At which order in the interaction does each density-matrix bound fail? Phosphorus trichloride (PCl₃), (6e, 6o)

The model geometry is C3v, with these bond lengths in Å: each P–Cl 2.06. Angle: Cl1–P–Cl2 101°. H is the Coulomb Hamiltonian of 6 electrons in the 6 active orbitals of a ¹A′ CASSCF/cc-pVDZ solution, with 30 inner orbitals (19 a′, 11 a″) kept full. The orbitals listed are the canonical Hartree–Fock orbitals of this H. This finite model is defined by its integrals in double precision, and its lower bounds say nothing about the continuum.

Orbitals (Cs labels; main atomic weights; outer means beyond the valence shells):
1 (a′): σ(P–Cl1); Cl1 3p 49%, P 3s 27%
2 (a″): σ(P–Cl2, P–Cl3); Cl2/Cl3 3p 60%, P 3p 28%
3 (a′): mixed; P 3p 49%, P 3s 27%
4 (a′): σ*(P–Cl1); P 3p 57%, Cl1 3p 23%
5 (a″): σ*(P–Cl2, P–Cl3); P 3p 58%, Cl2/Cl3 3p 19%, non-valence 17%
6 (a′): partly outer

The determinant Φ with occupations |222000⟩ lies at −1719.3044 hartree. E is H's lowest singlet eigenvalue, in millihartree (mEh) from there, and −E will be called the correlation energy. Now let F be Φ's Fock operator and H(λ) = F + λ(H − F), with integrals again in double precision. E(λ) is its lowest singlet eigenvalue minus ⟨Φ|H(λ)|Φ⟩. How do the lower bounds on E(λ)/λ² depend on λ?

Energy bounds are rounded outwards (lower ones down, upper ones up). The gaps and percentages that follow come from the printed numbers, and are rounded up where marked ≤.

⟨H⟩ is linear in the one- and two-electron density matrices (the moments), so its minimum under conditions that every state obeys is a lower bound, here certified in interval arithmetic. The minimizing moments are called the optimum. With annihilators a, occupations n = a†a and their total N, ⟨B†B⟩ ≥ 0 for any linear combination B of monomials aa (D), a†a† (Q) or a†a (G). For aaa (T1) or a†aa (T2), the three-electron terms cancel in ⟨B†B + BB†⟩ ≥ 0. The moments are spin-invariant, and obey the sum rules ⟨X(N − 6)⟩ = ⟨XS_z⟩ = 0 for X = 1 or a†a.

The orbital energies are −692, −624, −466, 186, 204, 447 mEh. As λ → 0, E/λ² tends to the MP2 energy. In it, moving electrons i,j → a,b gives −c(x² + y² − xy)/Δ, with the repulsion integrals x = (i,a|j,b) and y = (i,b|j,a), the rise Δ in orbital energies, and c = 1, 2 or 4 orderings of the indices. The largest terms are:
3,3 → 4,4: (3,4|3,4) = 74, so −74²/1304 = −4.2
1,3 → 4,6: (1,4|3,6) = −49 and (1,6|3,4) = −25, so −4×(49² + 25² − 49×25)/1791 = −4.0
1,1 → 4,4: (1,4|1,4) = 80, so −80²/1756 = −3.6
3,3 → 5,5: (3,5|3,5) = 69, so −69²/1340 = −3.6
1,3 → 5,5: (1,5|3,5) = 43, so −2×43²/1566 = −2.4
3,3 → 6,6: (3,6|3,6) = 58, so −58²/1826 = −1.8
1,1 → 6,6: (1,6|1,6) = 56, so −56²/2278 = −1.4
From unrounded integrals, all terms add up to −26.38 (uncertified).

Bounds on E/λ², from above by the numerically exact full-CI state Ψ, with each gap as a share of that correlation energy. Pauli caps each spin orbital at one electron, and – was not solved.
λ | weight of Φ | upper | D+Pauli | DQ | DG | DQG | DQG+T1 | DQG+T1+T2
1/32 | 0.99998 | −26.663 | −15191 (56874%) | −77.1 (189%) | −29.87 (12%) | −28.531 (7.0%) | −26.890 (0.85%) | –
1/16 | 0.99993 | −26.951 | −7726 (28567%) | −77.5 (188%) | −30.20 (12%) | −28.839 (7.0%) | −27.177 (0.84%) | –
1/8 | 0.9997 | −27.5473 | −3994 (14399%) | −78.3 (184%) | −30.88 (12%) | −29.481 (7.0%) | −27.774 (0.82%) | −27.5475 (≤ 0.00073%)
1/4 | 0.9988 | −28.8291 | −2127 (7278%) | −80.1 (178%) | −32.35 (12%) | −30.87 (7.1%) | −29.060 (0.80%) | −28.8297 (0.0021%)
1/2 | 0.9940 | −31.8158 | −1196 (3659%) | −84.6 (166%) | −35.85 (13%) | −34.13 (7.3%) | −32.083 (0.84%) | −31.8193 (0.011%)
1 | 0.961 | −40.2374 | −742 (1744%) | −99.9 (148%) | −46.07 (14%) | −43.65 (8.5%) | −40.841 (1.5%) | −40.2701 (0.081%)
2 | 0.517 | −78.174 | −561 (618%) | −388 (396%) | −98.02 (25%) | −90.14 (15%) | −82.60 (5.7%) | −79.470 (1.7%)
−1/2 | 0.9970 | −22.6209 | −1529 (6659%) | −71.7 (217%) | −25.41 (12%) | −24.255 (7.2%) | −22.892 (1.2%) | −22.6220 (0.0049%)
−1 | 0.991 | −19.8736 | −870 (4278%) | −68.2 (243%) | −22.49 (13%) | −21.436 (7.9%) | −20.218 (1.7%) | −19.8781 (0.023%)
seconds at λ = 1 | – | – | 0.03 | 0.04 | 0.05 | 0.07 | 0.1 | 0.6

If a gap in E goes as λᵖ, then doubling λ multiplies the gap in E/λ² by 2ᵖ⁻².
conditions | λ | p
D+Pauli | 1/32 to 1/16 | 2 + log₂(7699.049/15164.337) = 1.0
DQ | 1/32 to 1/16 | 2 + log₂(50.549/50.437) = 2.0
DG | 1/32 to 1/16 | 2 + log₂(3.249/3.207) = 2.0
DQG | 1/32 to 1/16 | 2 + log₂(1.888/1.868) = 2.0
DQG+T1 | 1/32 to 1/16 | 2 + log₂(0.226/0.227) = 2.0
DQG+T1+T2 | 1/2 to 1 | 2 + log₂(0.0327/0.0035) = 5.2
To judge by these couplings: D+Pauli fails already at first order; DQ, DG, DQG and DQG+T1 get the second-order (MP2) term wrong; DQG+T1+T2 has an error that falls much faster than λ².

An eigenvalue is the least value of a condition's mean square over B with coefficients of norm 1. These are uncertified, like the moments below (– if above −10⁻⁵).
λ | 1/8 | 1/4 | 1/2 | 1 | 2 | −1/2 | −1
G at the DQ optimum | −0.0045 | −0.019 | −0.080 | −0.35 | −2.0 | −0.055 | −0.18
T1 at the DQG optimum | −0.00002 | −0.00011 | −0.00053 | −0.0036 | −0.080 | −0.00028 | −0.00096
T2 at the DQG optimum | −0.00004 | −0.00019 | −0.00094 | −0.0061 | −0.095 | −0.00045 | −0.0014

At λ = 1/4, the DQ optimum violates G, for example on orbitals 2 [σ(P–Cl2, P–Cl3)] and 3 [mixed]. Take B₁ = a†₂↑a₃↑ and B₂ = a†₃↓a₂↓.
rounded mean of | Ψ | DQ
B₁†B₁ = (1−n₂↑)n₃↑ = n₃↑ − n₂↑n₃↑ | 0.0001 | 0.0000
B₂†B₂ = n₂↓(1−n₃↓) = n₂↓ − n₂↓n₃↓ | 0.0007 | 0.0000
B₁†B₂ = a†₃↑a₂↑a†₃↓a₂↓ = a†₃↑a†₃↓a₂↓a₂↑ | 0.0001 | 0.0013
In the last column B₁ has a mean square of about zero, which by Cauchy–Schwarz leaves no room for such a cross term. For B = B₁ − B₂, ⟨B†B⟩ = 0.0000 + 0.0000 − 2×0.0013 = −0.0026, against 0.0006 in Ψ.

At λ = 1/4, the DQG optimum violates T1, for example on orbitals 1 [σ(P–Cl1)], 3 [mixed], 4 [σ*(P–Cl1)] and 5 [σ*(P–Cl2, P–Cl3)]. Take B₁ = a₅↓a₅↑a₄↑ and B₂ = a₄↑a₃↓a₁↑ (braces are anticommutators).
rounded mean of | Ψ | DQG
{B₁†, B₁} = n₄↑n₅↑n₅↓ + (1−n₄↑)(1−n₅↑)(1−n₅↓) = 1 − n₄↑ − n₅↑ − n₅↓ + n₄↑n₅↑ + n₄↑n₅↓ + n₅↑n₅↓ | 0.99899 | 0.99912
{B₂†, B₂} = n₁↑n₃↓n₄↑ + (1−n₁↑)(1−n₃↓)(1−n₄↑) | 0.00010 | 0.00003
{B₁†, B₂} = [n₄↑ + (1−n₄↑)]a†₅↑a†₅↓a₃↓a₁↑ = a†₅↑a†₅↓a₃↓a₁↑ | −0.00772 | −0.00870
In the last column the cross term's size exceeds the Cauchy–Schwarz limit √(0.99912×0.00003) = 0.00547. For B = B₁ + 78B₂, ⟨B†B + BB†⟩ = 0.99912 + 6084×0.00003 − 156×0.00870 = −0.17556, against 0.40307 in Ψ.

At λ = 1/4, the DQG optimum violates T2, for example on orbitals 3 [mixed], 4 [σ*(P–Cl1)], 5 [σ*(P–Cl2, P–Cl3)] and 6 [partly outer]. Take B₁ = a†₄↓a₆↑a₄↑, B₂ = a†₅↓a₆↑a₅↑ and B₃ = a†₃↓a₆↑a₃↑.
rounded mean of | Ψ | DQG
{B₁†, B₁} = n₄↑(1−n₄↓)n₆↑ + (1−n₄↑)n₄↓(1−n₆↑) = n₄↓ − n₄↑n₄↓ + n₄↑n₆↑ − n₄↓n₆↑ | 0.000053 | 0.000052
{B₂†, B₂} = n₅↑(1−n₅↓)n₆↑ + (1−n₅↑)n₅↓(1−n₆↑) | 0.000041 | 0.000023
{B₃†, B₃} = n₃↑(1−n₃↓)n₆↑ + (1−n₃↑)n₃↓(1−n₆↑) | 0.000097 | 0.000019
{B₁†, B₂} = [n₆↑ + (1−n₆↑)]a†₄↑a†₅↓a₅↑a₄↓ = a†₄↑a†₅↓a₅↑a₄↓ | −0.000007 | −0.000028
{B₁†, B₃} = [n₆↑ + (1−n₆↑)]a†₃↓a†₄↑a₄↓a₃↑ = a†₃↓a†₄↑a₄↓a₃↑ | 0.000026 | 0.000041
{B₂†, B₃} = [n₆↑ + (1−n₆↑)]a†₃↓a†₅↑a₅↓a₃↑ = a†₃↓a†₅↑a₅↓a₃↑ | 0.000006 | 0.000030
For B = B₁ + B₂ − B₃, the last column gives ⟨B†B + BB†⟩ = 0.000052 + 0.000023 + 0.000019 − 2×0.000028 − 2×0.000041 − 2×0.000030 = −0.000104, against 0.000113 in Ψ.

At λ = 2, the DQ optimum violates G, for example on orbitals 1 [σ(P–Cl1)], 2 [σ(P–Cl2, P–Cl3)], 3 [mixed] and 5 [σ*(P–Cl2, P–Cl3)]. Take B₁ = a†₁↑a₂↑ and B₂ = a†₃↓a₅↓.
rounded mean of | Ψ | DQ
B₁†B₁ = (1−n₁↑)n₂↑ = n₂↑ − n₁↑n₂↑ | 0.138 | 0.114
B₂†B₂ = (1−n₃↓)n₅↓ = n₅↓ − n₃↓n₅↓ | 0.140 | 0.081
B₁†B₂ = a†₂↑a₁↑a†₃↓a₅↓ = a†₂↑a†₃↓a₅↓a₁↑ | 0.000 | 0.559
In the last column the cross term's size exceeds the Cauchy–Schwarz limit √(0.114×0.081) = 0.096. For B = B₁ − B₂, ⟨B†B⟩ = 0.114 + 0.081 − 2×0.559 = −0.923, against 0.278 in Ψ.

At λ = −1, the DG optimum violates Q, for example on orbitals 1 [σ(P–Cl1)], 2 [σ(P–Cl2, P–Cl3)] and 5 [σ*(P–Cl2, P–Cl3)]. Take B₁ = a†₅↑a†₅↓, B₂ = a†₁↑a†₁↓ and B₃ = a†₂↑a†₂↓.
rounded mean of | Ψ | DG
B₁†B₁ = (1−n₅↑)(1−n₅↓) = 1 − n₅↑ − n₅↓ + n₅↑n₅↓ | 0.99610 | 0.99618
B₂†B₂ = (1−n₁↑)(1−n₁↓) = 1 − n₁↑ − n₁↓ + n₁↑n₁↓ | 0.00207 | 0.00208
B₃†B₃ = (1−n₂↑)(1−n₂↓) = 1 − n₂↑ − n₂↓ + n₂↑n₂↓ | 0.00064 | 0.00121
B₁†B₂ = a₅↓a₅↑a†₁↑a†₁↓ = a†₁↑a†₁↓a₅↓a₅↑ | 0.01518 | 0.01434
B₁†B₃ = a₅↓a₅↑a†₂↑a†₂↓ = a†₂↑a†₂↓a₅↓a₅↑ | 0.02427 | 0.03281
B₂†B₃ = a₁↓a₁↑a†₂↑a†₂↓ = a†₂↑a†₂↓a₁↓a₁↑ | 0.00061 | −0.00076
For B = B₁ − 9B₂ − 18B₃, the last column gives ⟨B†B⟩ = 0.99618 + 81×0.00208 + 324×0.00121 − 18×0.01434 − 36×0.03281 − 324×0.00076 = −0.12882, against 0.42181 in Ψ.

The DQ gap is 10 times the DG gap with repulsion (λ = 1), and 18 times it with attraction (λ = −1).